Where Temple's bound loses for ¹A′, ³A′ and ³A″ in LiHeH₂⁵⁺ (60° rhombus, R = 1.25 bohr)

Two electrons move in the continuum around fixed nuclei: Li, He, H(1) and H(2) go round a rhombus of side R, whose angle at Li is 60°, where R = 1.25. In atomic units Ĥ = h₁ + h₂ + 1/r₁₂, with h = −∇²/2 − 3/r_Li − 2/r_He − 1/r_H(1) − 1/r_H(2). Energies omit the nuclear repulsion, 1/1.25 + 2·2/1.25 + 3/1.25 + 6/1.25 + 3/2.165 ≈ 12.586. The point group is Cs, with Li at (0.78, 0, 0), He at (−0.37, 0.50, 0), H(1) at (−1.37, −0.25, 0) and H(2) at (−0.23, −0.75, 0). In each of the sectors ¹A′ (totally symmetric), ³A′ and ³A″ (transforming like z), the levels are E₀ ≤ E₁ ≤ …, with each multiplet counted once. How is a trial function's residual spread over kinetic energy, and what does weighting it gain?

Bounds are rounded outwards (lower ones and ρ down, upper ones up), and gaps and percentages come from the printed numbers. Gaps, w and w·m are rounded up, and shares of ‖r‖² down.

Certified lower bounds on the levels of h include −7.536 (1a′), −5.666 (2a′), −4.257 (3a′), −3.648 (1a″), −3.312 (4a′), −2.518 (2a″) and −2.280 (3a″). Their sums bound the levels of Ĥ, as the repulsion is positive. Bazley's projection, 1/r₁₂ ≥ (Q r₁₂ Q)⁻¹ with Q spanned by the pairs of 36 orbitals, restores part of it:

sector | some low configurations without repulsion | Bazley's E₀ ≥ | Bazley's E₁ ≥
¹A′ | (1a′)² −15.072, 1a′ 2a′ −13.202, 1a′ 3a′ −11.793 | −13.651 | −12.086
³A′ | 1a′ 2a′ −13.202, 1a′ 3a′ −11.793, 1a′ 4a′ −10.848 | −12.438 | −11.073
³A″ | 1a′ 1a″ −11.184, 1a′ 2a″ −10.054, 1a′ 3a″ −9.816 | −10.442 | −9.470

For a normalized ψ of K symmetrized correlated Gaussians, λ = ⟨Ĥ⟩ is an upper bound and r = (Ĥ − λ)ψ is the residual. If λ < ρ ≤ E₁, then (Ĥ − E₀)(Ĥ − ρ) ≥ 0, which gives Temple's E₀ ≥ λ − ‖r‖²/(ρ − λ). Even with half its kinetic energy, h is certified to stay above −13.2. So with T the electrons' kinetic energy and any s > 0, Ĥ + c ≥ (T + s)/2 for c = 26.4 + s/2. Dividing the product by Ĥ + c discounts the residual's short wavelengths, and gives the weighted bound E₀ ≥ λ − μ(ρ + c)/(ρ − λ) for a certified μ ≥ 2⟨r|(T + s)⁻¹|r⟩. Both norms are rounded up far enough to cover the rounding of λ.

Both norms come from m(t) = ⟨r|exp(−tT)|r⟩, in which kinetic energies above about 1/t are damped: ‖r‖² = m(0), and μ must be at least 2∫exp(−st)m(t)dt over t > 0. That integrand is convex, so trapezoids overestimate it, and any μ ≥ Σ w·m will do. The weight w is exp(−st) times the lengths of the intervals beside t, with 2/s for the unbounded one. Each sector's first table has m for several bases, and that sum for the largest, all rounded up. Its second compares some smaller bases' gaps with their error, estimated by the height δ of their λ above the best one.

¹A′ has ρ = −12.086, s = 5 and c = 28.9:

t | m, K = 16 | m, K = 64 | m, K = 256 | w | w·m
0 | 10.6 | 2.48 | 0.463 | 5.00×10⁻⁶ | 2.32×10⁻⁶
5×10⁻⁶ | not computed | not computed | 0.0277 | 2.00×10⁻⁵ | 5.54×10⁻⁷
2×10⁻⁵ | not computed | 0.473 | 0.0110 | 9.50×10⁻⁵ | 1.05×10⁻⁶
0.0001 | not computed | 0.194 | 0.00348 | 0.000480 | 1.68×10⁻⁶
0.0005 | 1.90 | 0.0722 | 0.00109 | 0.00190 | 2.08×10⁻⁶
0.002 | 0.853 | 0.0274 | 0.000399 | 0.00941 | 3.76×10⁻⁶
0.01 | 0.228 | 0.00722 | 0.000108 | 0.0457 | 4.94×10⁻⁶
0.05 | 0.0450 | 0.00136 | 1.91×10⁻⁵ | 0.148 | 2.83×10⁻⁶
0.2 | 0.00710 | 0.000171 | 2.29×10⁻⁶ | 0.203 | 4.65×10⁻⁷

The sum is at most 1.97×10⁻⁵. With μ = 1.97×10⁻⁵ and λ = −13.530102 the gap is 1.97×10⁻⁵·16.814/1.444102 ≤ 0.000230, against Temple's 0.463/1.444102 ≤ 0.321. So E₀ ∈ [−13.530332, −13.530102].

K | λ | δ | ‖r‖² | μ | Temple gap/δ | weighted gap/δ
2 | −13.135 | 0.395 | 33.0 | 0.561 | 80 | 23
4 | −13.353 | 0.177 | 25.4 | 0.282 | 113 | 21
8 | −13.471 | 0.0591 | 17.1 | 0.108 | 209 | 22
16 | −13.514 | 0.0161 | 10.6 | 0.0356 | 461 | 26
32 | −13.5268 | 0.00330 | 5.89 | 0.00766 | 1239 | 27

³A′ has ρ = −11.073, s = 5 and c = 28.9:

t | m, K = 16 | m, K = 64 | m, K = 256 | w | w·m
0 | 9.11 | 2.80 | 0.462 | 5.00×10⁻⁶ | 2.31×10⁻⁶
5×10⁻⁶ | not computed | not computed | 0.0333 | 2.00×10⁻⁵ | 6.66×10⁻⁷
2×10⁻⁵ | not computed | 0.618 | 0.0146 | 9.50×10⁻⁵ | 1.39×10⁻⁶
0.0001 | not computed | 0.218 | 0.00477 | 0.000480 | 2.29×10⁻⁶
0.0005 | 1.39 | 0.0858 | 0.00146 | 0.00190 | 2.78×10⁻⁶
0.002 | 0.642 | 0.0310 | 0.000505 | 0.00941 | 4.76×10⁻⁶
0.01 | 0.249 | 0.00802 | 0.000139 | 0.0457 | 6.36×10⁻⁶
0.05 | 0.0529 | 0.00157 | 2.32×10⁻⁵ | 0.148 | 3.44×10⁻⁶
0.2 | 0.00664 | 0.000217 | 2.56×10⁻⁶ | 0.203 | 5.20×10⁻⁷

The sum is at most 2.46×10⁻⁵. With μ = 2.46×10⁻⁵ and λ = −12.392592 the gap is 2.46×10⁻⁵·17.827/1.319592 ≤ 0.000333, against Temple's 0.462/1.319592 ≤ 0.351. So E₀ ∈ [−12.392925, −12.392592].

K | λ | δ | ‖r‖² | μ | Temple gap/δ | weighted gap/δ
2 | −11.958 | 0.435 | 29.9 | 0.622 | 78 | 29
4 | −12.257 | 0.136 | 22.2 | 0.213 | 138 | 24
8 | −12.336 | 0.0566 | 14.8 | 0.0859 | 207 | 21
16 | −12.375 | 0.0176 | 9.11 | 0.0339 | 398 | 26
32 | −12.3891 | 0.00349 | 5.42 | 0.00740 | 1180 | 29

³A″ has ρ = −9.47, s = 5 and c = 28.9:

t | m, K = 16 | m, K = 64 | m, K = 256 | w | w·m
0 | 5.43 | 1.91 | 0.337 | 2.00×10⁻⁵ | 6.74×10⁻⁶
2×10⁻⁵ | not computed | 0.389 | 0.0182 | 0.000100 | 1.82×10⁻⁶
0.0001 | not computed | 0.142 | 0.00680 | 0.000480 | 3.27×10⁻⁶
0.0005 | 0.636 | 0.0553 | 0.00281 | 0.00190 | 5.34×10⁻⁶
0.002 | 0.341 | 0.0230 | 0.00121 | 0.00941 | 1.14×10⁻⁵
0.01 | 0.129 | 0.00763 | 0.000413 | 0.0457 | 1.89×10⁻⁵
0.05 | 0.0317 | 0.00160 | 9.24×10⁻⁵ | 0.148 | 1.37×10⁻⁵
0.2 | 0.00467 | 0.000207 | 1.16×10⁻⁵ | 0.203 | 2.36×10⁻⁶

The sum is at most 6.36×10⁻⁵. With μ = 6.36×10⁻⁵ and λ = −10.41186 the gap is 6.36×10⁻⁵·19.43/0.94186 ≤ 0.00132, against Temple's 0.337/0.94186 ≤ 0.358. So E₀ ∈ [−10.41318, −10.41186].

K | λ | δ | ‖r‖² | μ | Temple gap/δ | weighted gap/δ
1 | −9.618 | 0.794 | 19.5 | 0.996 | 166 | 165
2 | −10.156 | 0.256 | 21.3 | 0.370 | 121 | 41
4 | −10.305 | 0.107 | 14.9 | 0.136 | 167 | 30
8 | −10.375 | 0.0369 | 9.87 | 0.0581 | 296 | 34
16 | −10.401 | 0.0109 | 5.43 | 0.0188 | 535 | 36

At most 2.72 m(t) of ‖r‖² can lie at kinetic energies T < 1/t, so the rest lies higher. That share is shown for the largest basis, using a lower bound on its ‖r‖². The table also gives the factors by which the error and the two norms fall as K grows, and the enclosure's width relative to the ionization energy (the ion's ground energy, from a separate trial function, less this level's upper bound: −7.520 + 13.530 = 6.010 for ¹A′, −7.520 + 12.392 = 4.872 for ³A′, −7.520 + 10.411 = 2.891 for ³A″).

sector | share of ‖r‖² | K | δ falls by | μ by | ‖r‖² by | width | seconds for the largest basis
¹A′ | 1 − 2.72·0.0277/0.462 ≥ 83% at T > 200000 | 8 → 32 | 18 | 14 | 2.9 | 0.0038% | 35
³A′ | 1 − 2.72·0.0333/0.461 ≥ 80% at T > 200000 | 8 → 32 | 16 | 12 | 2.7 | 0.0068% | 35
³A″ | 1 − 2.72·0.0182/0.335 ≥ 85% at T > 50000 | 4 → 16 | 9.8 | 7.2 | 2.7 | 0.046% | 54